A bulk donor with spin–orbit coupling along one axis, in a Zeeman field

In effective atomic units, H = ½p² + 1.5σ_yp_z − σ_z − 1/r, with Pauli matrices σ. Enclose E, the lowest level with L_z = m = 0 and even parity under z → −z combined with σ_z, in the 3D continuum.

Bounds, including intermediate ones, are rounded outwards (lower ones down, upper ones up). Gaps and percentages come from the printed numbers.

Without the attraction, H₀ has the lowest band ½p² − √((1.5p_z)² + 1²). At its minimum the spin makes an angle with the field whose cosine is 4/9, and the energy is E₀ = −1.5²/2 − 1²/4.5 = −97/72.

Absorbing the coupling into a matrix gauge field costs at most 2.25/2, so the diamagnetic inequality gives E ≥ −0.5 − 1.125 − 1 = −2.625. Giving 0.2p² to the attraction puts its lowest level in this sector, n = 1, at −0.5/0.4. Then the band of H₀ − 0.2p² starts at −1.5²/1.2 − 0.6·1²/4.5 = −241/120. Together, E ≥ −3.2584. From above, the trial function e^(−λr) with nℓ, spin = 1s, ↑ has ⟨H⟩ = 0.5λ² − λ − 1, and λ = 1 gives E ≤ −1.5.

To prove E ≥ ε, show that H − ε has no negative eigenvalue. For a share t of the kinetic energy, write H − ε = [t(p² + λ²)/2 − 1/r] + W. The bracket is diagonal in the Sturmians, which are Coulomb functions with the common exponent λ and ⟨1/r⟩ = 1. Its entries are tλn − 1, with n = radial nodes + ℓ + 1, so only the first few are negative. If W ≥ 0, then W ≥ WP(PWP)⁻¹PW for any projector P (Aronszajn), and with P on a few Sturmians that leaves a finite matrix. For one function φ, with w = ⟨s, Wφ⟩ on each Sturmian s, the determinant changes sign, so that one negative eigenvalue is lifted, if ⟨φ, Wφ⟩ + Σw²/(tλn − 1) < 0. Sturmians left out of a table have w = 0.

Take t = 0.32, λ = 2.2 and ε = −2.59. Then the band of H₀ − 0.16p² starts at −1.5²/1.36 − 0.68·1²/4.5 ≥ −1.80553. That is at least ε + tλ²/2 = −1.8156, so W ≥ 0. For the single Sturmian φ with nℓ, spin = 1s, ↑,
  Wφ = [1.496/r + 0.17 + 1.5σ_yp_z − σ_z]φ.
The table has each operator's element between s and φ at λ = 1. By scaling, w is their sum with the weights 0.17/2.2 ≈ 0.077273, 1.5 and −1/2.2 ≈ −0.45455, plus 1.496 for s = φ.
s (nℓ, spin) | overlap | σ_yp_z | σ_z | w | tλn − 1 | w²/(tλn − 1)
1s, ↑ | 1 | 0 | 1 | 1.119 | −0.296 | −4.230
2s, ↑ | −√2/2 | 0 | −√2/2 | 0.2668 | 0.408 | 0.1745
2p, ↓ | 0 | −√2/2 | 0 | −1.061 | 0.408 | 2.759
The last column and ⟨φ, Wφ⟩ = 1.119 add up to −0.18 < 0. That lifts the bracket's only negative entry, so E ≥ −2.59.

Now P takes all Sturmians with n ≤ N. The upper bound is Rayleigh–Ritz's in the same shells, with its own λ, and both are checked in interval arithmetic.
N | functions | λ | t | lower | upper | gap/binding | seconds, given λ
1 | 1 | 2.2 | 0.32 | −2.59 | −1.50 | 1.7 | 0.009
2 | 3 | 1.9 | 0.26 | −2.17 | −1.80 | 0.58 | 0.009
3 | 6 | 1.9 | 0.236 | −2.072 | −1.920 | 0.24 | 0.01
5 | 15 | 1.9 | 0.21 | −1.9918 | −1.9759 | 0.025 | 0.01
7 | 28 | 1.9 | 0.21 | −1.98362 | −1.98237 | 0.0020 | 0.01
10 | 55 | 1.9 | 0.21 | −1.9830092 | −1.982989 | 3.2e-5 | 0.01
14 | 105 | 1.9 | 0.21 | −1.983001260 | −1.983001170 | 1.4e-7 | 0.02
The binding energy obeys 0.635778947 ≤ E₀ − E ≤ 0.635779038, and relative gaps use its lower end. The earlier lower bounds fall short of the best upper one by 101% (diamagnetic inequality), 201% (shared kinetic energy) and 95.5% (one-function projection).

Perturbation theory from −1/2 adds −1 at first order, and −1.125 (ℓ = 1) at second order. Its total, −2.625, is below the best lower bound by 101% of the binding energy.

Keeping only the lowest angular momenta, at N = 10 and the same λ, with t searched afresh:
max ℓ | its weight in ψ at N = 14 (uncertified) | lower | upper
0 | 0.6366 | −2.64 | −1.49
1 | 0.1716 | −2.17 | −1.81
2 | 0.1489 | −2.068 | −1.926
3 | 0.0244 | −2.002 | −1.965
4 | 0.0147 | −1.9909 | −1.9777

The best Ritz function's moments (uncertified), with the first trial's in brackets, are ⟨1/r⟩ ≈ 1.25 (1.00), ⟨r⟩ ≈ 1.20 (1.50), ⟨σ_yp_z⟩ ≈ −1.01 (0) and ⟨σ_z⟩ ≈ 0.603 (1.00).

Varying the Zeeman field:
Zeeman field | E₀ | binding at least | at most
0 | −1.125 | 0.49999 | 0.50001
0.5 | −85/72 | 0.55875 | 0.55876
1 | −97/72 | 0.63577 | 0.63578
2 | −145/72 | 0.72630 | 0.72636
4 | −4 | 0.60806 | 0.60808
So the binding energy isn't monotonic in it.

The sector's lowest level of H + gσ_z is concave in g, and its slope is the mean ⟨σ_z⟩. So the chords between lower bounds at ±g and E ≤ −1.983001170 enclose that mean.
g | lower at g | lower at −g | mean ≥ | ≤
0.3 | −1.822165237 | −2.181154297 | 0.53 | 0.67
0.03 | −1.965098699 | −2.001278561 | 0.596 | 0.610
0.003 | −1.981193997 | −1.984812271 | 0.6023 | 0.6038